Bounds along a uniform stretch of two electrons on charges 3/2 and 1/2

Two electrons move in the continuum around fixed point charges: X(1) and X(2) are a distance R apart. In atomic units Ĥ = h₁ + h₂ + 1/r₁₂ + 0.75/R, with h = −∇²/2 − (3/2)/r_X(1) − (1/2)/r_X(2), and the last term of Ĥ is the Coulomb energy among the centres. The point group is C∞v, of whose rotations about the z axis only multiples of 45° are used to sort the states. Enclose the lowest singlet and triplet at R = 1, 2 and 4, and the two-electron levels between those sizes.

Bounds are rounded outwards (lower ones down, upper ones up). Gaps come from the printed numbers.

Certified lower bounds on the lowest few levels of h are:

R | 1σ | 2σ | 1π | 3σ
1 | −1.5947 | −0.5424 | −0.4806 | −0.4438
2 | −1.3804 | −0.5765 | −0.4467 | −0.4036
4 | −1.2509 | −0.5007 | −0.3923 | −0.3634

The electrons' repulsion is positive, so filling those levels gives a lower bound, called bare. Bazley's bound restores part of the repulsion, by the Cauchy–Schwarz inequality 1/r₁₂ ≥ (Q r₁₂ Q)⁻¹ on a set Q of orbital pairs. Correlated Gaussians give the upper bound. If that lies below Bazley's bound ρ on the next level of the same symmetry (or a later one, if several are treated together), their residual, weighted by the inverse kinetic energy, gives a third lower bound (Temple and Lehmann). The lowest singlet has no node and so is totally symmetric, while for other spins the lower bounds are taken over every symmetry and Gaussians are tried in the likeliest. The leading configurations' weights are uncertified. These first tables omit the Coulomb energy among the centres, and give in brackets the gap to the upper bound as a share of the trial function's mean electron repulsion W.

R | lowest singlet found | W | bare | Bazley | ρ | best enclosure
1 | ¹Σ⁺ (1σ)² 91%, 1σ 3σ 5% | 0.749 | −3.1894 | −2.3448 (3.9%) | −1.734 | [−2.31591105, −2.31590932] (0.00023%)
2 | ¹Σ⁺ (1σ)² 87%, 1σ 3σ 5% | 0.651 | −2.7608 | −1.9972 (3.9%) | −1.546 | [−1.97200066, −1.97199813] (0.00039%)
4 | ¹Σ⁺ (1σ)² 84%, 1σ 2σ 6% | 0.626 | −2.5018 | −1.7462 (4.2%) | −1.462 | [−1.7198044, −1.7197914] (0.0021%)

R | lowest triplet found | W | bare | Bazley | ρ | best enclosure
1 | ³Σ⁺ 1σ 2σ 45%, 1σ 3σ 34% | 0.274 | −2.1371 | −1.7640 (0.49%) | −1.742 | [−1.763059, −1.762668] (0.14%)
2 | ³Σ⁺ 1σ 2σ 84%, 1σ 4σ 9% | 0.311 | −1.9569 | −1.5973 (0.64%) | −1.512 | [−1.5953687, −1.5953056] (0.020%)
4 | ³Σ⁺ 1σ 2σ 88%, 1σ 4σ 6% | 0.239 | −1.7516 | −1.4821 (0.57%) | −1.36 | [−1.4807467, −1.4807338] (0.0054%)

R | triplet − singlet with Bazley's bounds | with the best
1 | [0.55190932, 0.582132] | [0.55285032, 0.55324305]
2 | [0.37469813, 0.4018944] | [0.37662943, 0.37669506]
4 | [0.2376914, 0.2654662] | [0.2390447, 0.2390706]

Scaling lengths by R turns R²Ĥ into a kinetic energy plus R times a fixed potential, so for the total energy R²E is concave. At each size a, adding the centres' unrounded energy gives totals L ≤ E ≤ U. Chords of a²L bound R²E from below, and the trial function, of kinetic energy T, gives the tangent a²T + a(U − T)R from above. U is raised by 0.0001, which covers the rounding of T for R ≥ a/2.

a | singlet [L, U] | T | a²L | tangent | halfway to the next size
1 | [−1.5660, −1.5658] | 1.8165 | −1.5660 | 1.8165 − 3.3823R | E(1.5) ∈ [−1.77, −1.45]
2 | [−1.5971, −1.5968] | 1.5164 | −6.3884 | 6.0656 − 6.2264R | E(3) ∈ [−1.72, −1.40]
4 | [−1.5324, −1.5321] | 1.4550 | −24.5184 | 23.2800 − 11.9484R | —

a | triplet [L, U] | T | a²L | tangent | halfway to the next size
1 | [−1.0131, −1.0125] | 1.4610 | −1.0131 | 1.4610 − 2.4735R | E(1.5) ∈ [−1.31, −0.99]
2 | [−1.2204, −1.2202] | 1.4139 | −4.8816 | 5.6556 − 5.2682R | E(3) ∈ [−1.43, −1.13]
4 | [−1.2933, −1.2931] | 1.3176 | −20.6928 | 21.0816 − 10.4428R | —